Sturmian bounds for H₅⁴⁺ as a piece of the diamond lattice

Nuclei 1–5, each of charge 1, are fixed at (0,1,1), (1,0,2), (1,2,0), (2,3,1) and (3,2,2), in units of 3/√3. An electron in ℝ³, at distances r₁, …, r₅ from them, has H = −½Δ − 1/r₁ − … − 1/r₅ in atomic units. We enclose its ground energy E.

Bounds are rounded outwards (lower ones down, upper ones up), and the ratios Mv/v up for E's lower bound and down for its upper one. Gaps and percentages of −E come from the printed bounds.

The point group Cs makes the sites within {1,4} and {2,5} equivalent. The table gives the distances Rᵢⱼ, the potential of the other charges Zⱼ, and ⟨H⟩ (rounded up) in each nucleus's own 1s orbital. Distances, overlaps and matrices are shown rounded, but used unrounded.
site | to 1 | to 2 | to 3 | to 4 | to 5 | Σ Zⱼ/Rᵢⱼ | 1s energy
1 | 0 | 3 | 3 | 4.90 | 5.74 | 1.04 | −1.53
2 | 3 | 0 | 4.90 | 5.74 | 4.90 | 0.916 | −1.41
3 | 3 | 4.90 | 0 | 3 | 4.90 | 1.07 | −1.56
Site 3 gives E ≤ −1.56, and merging all 5 units of charge gives E ≥ −12.5.

In the inner product of −½Δ + k²/2, k/rᵢ = Σₙ Pᵢₙ/n, where Pᵢₙ projects on the n² Sturmians of shell n about site i (hydrogen orbitals, all with exponent k). So H ≥ −k²/2 exactly when K = Σ ZᵢPᵢₙ/n is at most k (Birman–Schwinger). Past shell N, replacing 1/n by 1/(N+1) raises K and gives a lower bound on E, while replacing it by 0 gives an upper bound. As Σₙ Pᵢₙ = 1, either leaves a finite matrix.

For N = 1, K ≤ 2.5 + ½Σ ZᵢPᵢ₁, and that sum's nonzero eigenvalues are those of Mᵢⱼ = S(Rᵢⱼ)Zⱼ, with the overlap S(R) = (1+kR)e^(−kR). For a positive v, the top one lies between the least and greatest (Mv)ᵢ/vᵢ (Collatz–Wielandt). At k = 3.05, S(3) = 0.0011 and the rest are under 0.0005. With v = 1 the greatest ratio is 1.003. So K ≤ 2.5 + 1.003/2 ≤ 3.05, and E ≥ −4.65125.
For the upper bound, K ≥ Σ ZᵢPᵢ₁. At k = 1.2, S(3) = 0.126, S(4.90) = 0.019 and S(5.74) = 0.0080. Here are M, with its columns summed over equivalent sites, and a v:
M | 1,4 | 2,5 | 3 | v | Mv/v
1 | 1.019 | 0.134 | 0.126 | 2 | 1.211
2 | 0.134 | 1.019 | 0.019 | 1 | 1.325
3 | 0.251 | 0.038 | 1 | 2 | 1.270
So K reaches 1.211 ≥ 1.2, and E ≤ −0.72.

More shells, with k tuned, give these bounds in interval arithmetic. Only functions invariant under Cs are needed, as the ground state is positive.
N | functions | tail 5/(N+1) | lower | upper | gap/(−E) | time
1 | 3 | 5/2 | −4.51 | −0.75 | 222% | 30 ms
2 | 14 | 5/3 | −2.75 | −0.98 | 104% | 20 ms
3 | 38 | 5/4 | −2.09 | −1.25 | 50% | 30 ms
4 | 80 | 1 | −1.85 | −1.47 | 22% | 30 ms
6 | 238 | 5/7 | −1.736 | −1.647 | 5.3% | 90 ms
8 | 528 | 5/9 | −1.716 | −1.681 | 2.1% | 0.3 s
12 | 1664 | 5/13 | −1.707 | −1.695 | 0.71% | 4.3 s
From N = 8 to 12 the gap falls like N^−2.6. The upper bound passes site 3's −1.56 by N = 6. An uncertified Ritz calculation in 251 Gaussians gives −1.702.

A cut only misprices the weight beyond it. Here, uncertified, are the N = 12 trial state's weights ⟨Pᵢₙ⟩ in percent, the Gaussians' ⟨1/rᵢ⟩ = −∂E/∂Zᵢ, and the same derivative of the N = 2 lower bound.
site | n=1 | 2 | 3 | 4 | 5 | 6 | 7 | n>7 | ⟨1/rᵢ⟩ | at N=2
1 | 16.5 | 16.3 | 19.6 | 20.8 | 13.3 | 5.7 | 2.9 | 4.9 | 0.469 | 1.15
2 | 2.6 | 5.1 | 12.3 | 21.3 | 23.1 | 17.0 | 8.1 | 10.5 | 0.274 | 0.887
3 | 30.3 | 24.3 | 19.8 | 14.4 | 6.5 | 1.5 | 0.8 | 2.4 | 0.627 | 1.28
So ⟨−½Δ⟩ ≈ −1.702 + 2×0.469 + 2×0.274 + 0.627 ≈ 0.41. Cutting only some sites from 8 shells to 2 drops the lower bound from −1.716 to −2.144 for {2,5} (25% of −E), −1.945 for {1,4} (14%) and −1.788 for {3} (4.2%).

Multiplying every length by t, at N = 8, with the nuclear repulsion U ≥ 2.497/t:
t | E | gap/(−E) | E + U at least
0.25 | [−4.6636, −4.6569] | 0.14% | 5.32
0.5 | [−2.882, −2.869] | 0.45% | 2.11
0.75 | [−2.128, −2.107] | 1.0% | 1.20
1 | [−1.716, −1.681] | 2.1% | 0.781
1.25 | [−1.464, −1.409] | 3.9% | 0.533
1.5 | [−1.304, −1.217] | 7.1% | 0.360
2 | [−1.15, −0.95] | 21% | 0.0985